3 particles with the Yukawa repulsion exp(−5r)/r in a periodic 3D cell

3 identical classical particles lie in a periodic cell of volume 3, which is a 1 : 1 : √2 box. They and their images interact by v(r) = exp(−5r)/r. Enclose e₀, the least value of the energy per particle e.

Bounds, including those on the frustration, are rounded outwards (lower ones down, upper ones up). Gaps come from the printed bounds.

The edges are 1.285, 1.285, 1.817, and the wave exp(2πik·x) with indices (n₁ n₂ n₃) has k² = q/3.302, where q = 2n₁² + 2n₂² + n₃². Take Ewald's split v = s + w with s = ∫ exp(−τr²) exp(−6.25/τ) dτ/√(πτ) over τ > π, and let a hat denote the Fourier transform. Then e = b + ½ Σ s(r) + ½ Σ m ŵ(k). The first sum is over a particle's partners and images, averaged over particles, and the second over k ≠ 0, with m = |Σ exp(2πik·x)|²/9. The constant is b = [ŵ(0) − w(0)]/2 = 0.01279. Both sums are nonnegative, and a particle's own images give 0.000367, so e₀ ≥ 0.0131.

A Bravais lattice fits if its reciprocal basis has integer indices with determinant ±3. The best found are:
basis | q | first three r (partners) | ½ Σ s | ½ Σ m ŵ | e, at most
(1 0 1) (0 1 1) (1 1 −1) | 3, 3, 5 | 0.857 (2), 1.133 (4), 1.285 (4) | 0.0107 | 0.0041 | 0.0276
(1 0 0) (0 1 1) (0 1 −2) | 2, 3, 6 | 0.742 (2), 1.049 (2), 1.285 (6) | 0.0238 | 0.0073 | 0.0439
(1 0 0) (0 1 0) (0 0 3) | 2, 2, 9 | 0.606 (2), 1.211 (2), 1.285 (4) | 0.06306 | 0.01155 | 0.0874
(0 0 1) (1 1 0) (1 −2 0) | 1, 4, 10 | 0.606 (2), 0.958 (4), 1.211 (2) | 0.0702 | 0.0194 | 0.1024
The best of 304 numerical descents is lower by 0.0010. Its fractional coordinates are about (0 0 0), (0 0.5 0.39), (0.5 0.5 0.78). A particle's nearest partners average 2.67 at 0.96, 2.67 at 0.99 and 6.67 at 1.28, and its verified energy gives e₀ ≤ 0.0266.

Following Delsarte and Yudin, move a function g(x) = Σ g_k cos(2πk·x)/3 from the first sum to the second. Both stay nonnegative if g lies below s summed over images and g_k ≥ −ŵ(k), and the bound rises by [g₀ − g(0)]/2. Linear programs find g, and Taylor bounds on boxes prove the inequality. Gaps are relative to the 0.0138 between b and the upper bound. Unused waves have g_k = 0, so their ½ Σ m ŵ is dropped, which is listed for the best trial on the same scale. The relaxed (dual) optimum can give an unused wave an impossible m ≤ −0.002, and the first with k² < 5.5 is named.
q up to | waves | lower bound | gap | dropped | violated | seconds
1 | 2 | 0.0177 | 64% | 28% | m(1 0 0) = −0.33 | 0.3
2 | 6 | 0.0194 | 52% | 20% | m(1 1 2) = −0.33 | 0.3
4 | 20 | 0.0221 | 33% | 4.7% | m(1 1 2) = −0.33 | 0.1
8 | 48 | 0.0234 | 23% | under 0.1% | m(2 0 2) = −0.33 | 0.2
12 | 98 | 0.0235 | 22% | under 0.1% | m(3 0 0) = −0.019 | 0.3
16 | 128 | no gain | – | under 0.1% | m(3 0 0) = −0.017 | 0.1
So 0.0235 ≤ e₀ ≤ 0.0266.

Some waves of the best certificate, with m averaged over those related by symmetry (uncertified; 0 means zero within the solvers' tolerance):
indices | number | q | k | ŵ | ŵ + g_k | m, relaxed | m, trial
(0 0 1) | 2 | 1 | 0.550 | 0.0180 | 0.0276 | 0 | 0.034
(1 0 0) | 4 | 2 | 0.778 | 0.00524 | 0.00568 | 0 | 0.11
(1 0 1) | 8 | 3 | 0.953 | 0.00163 | 0 | 0.33 | 0.29
(0 0 2) | 2 | 4 | 1.101 | 0.000525 | 0 | 0.35 | 0.22
(1 1 0) | 4 | 4 | 1.101 | 0.000525 | 0 | 0.64 | 0.11
(1 1 1) | 8 | 5 | 1.231 | 0.000174 | 0 | 0.36 | 0.72
(1 0 2) | 8 | 6 | 1.348 | 5.89×10⁻⁵ | 0 | 0.65 | 0.54
(1 1 2) | 8 | 8 | 1.557 | 7.05×10⁻⁶ | 0.00057 | 0 | 0.040
(2 0 0) | 4 | 8 | 1.557 | 7.05×10⁻⁶ | 0 | 0.64 | 1
Over all waves, and from unrounded values, the trial's ½ Σ (ŵ + g_k) m is 79% of the gap, with 42% from (1 0 0), and its pairs' s − g is the rest.

The infinite fcc crystal has e = 0.02063. This cell provably frustrates it, by between 0.0028 and 0.0060 per particle.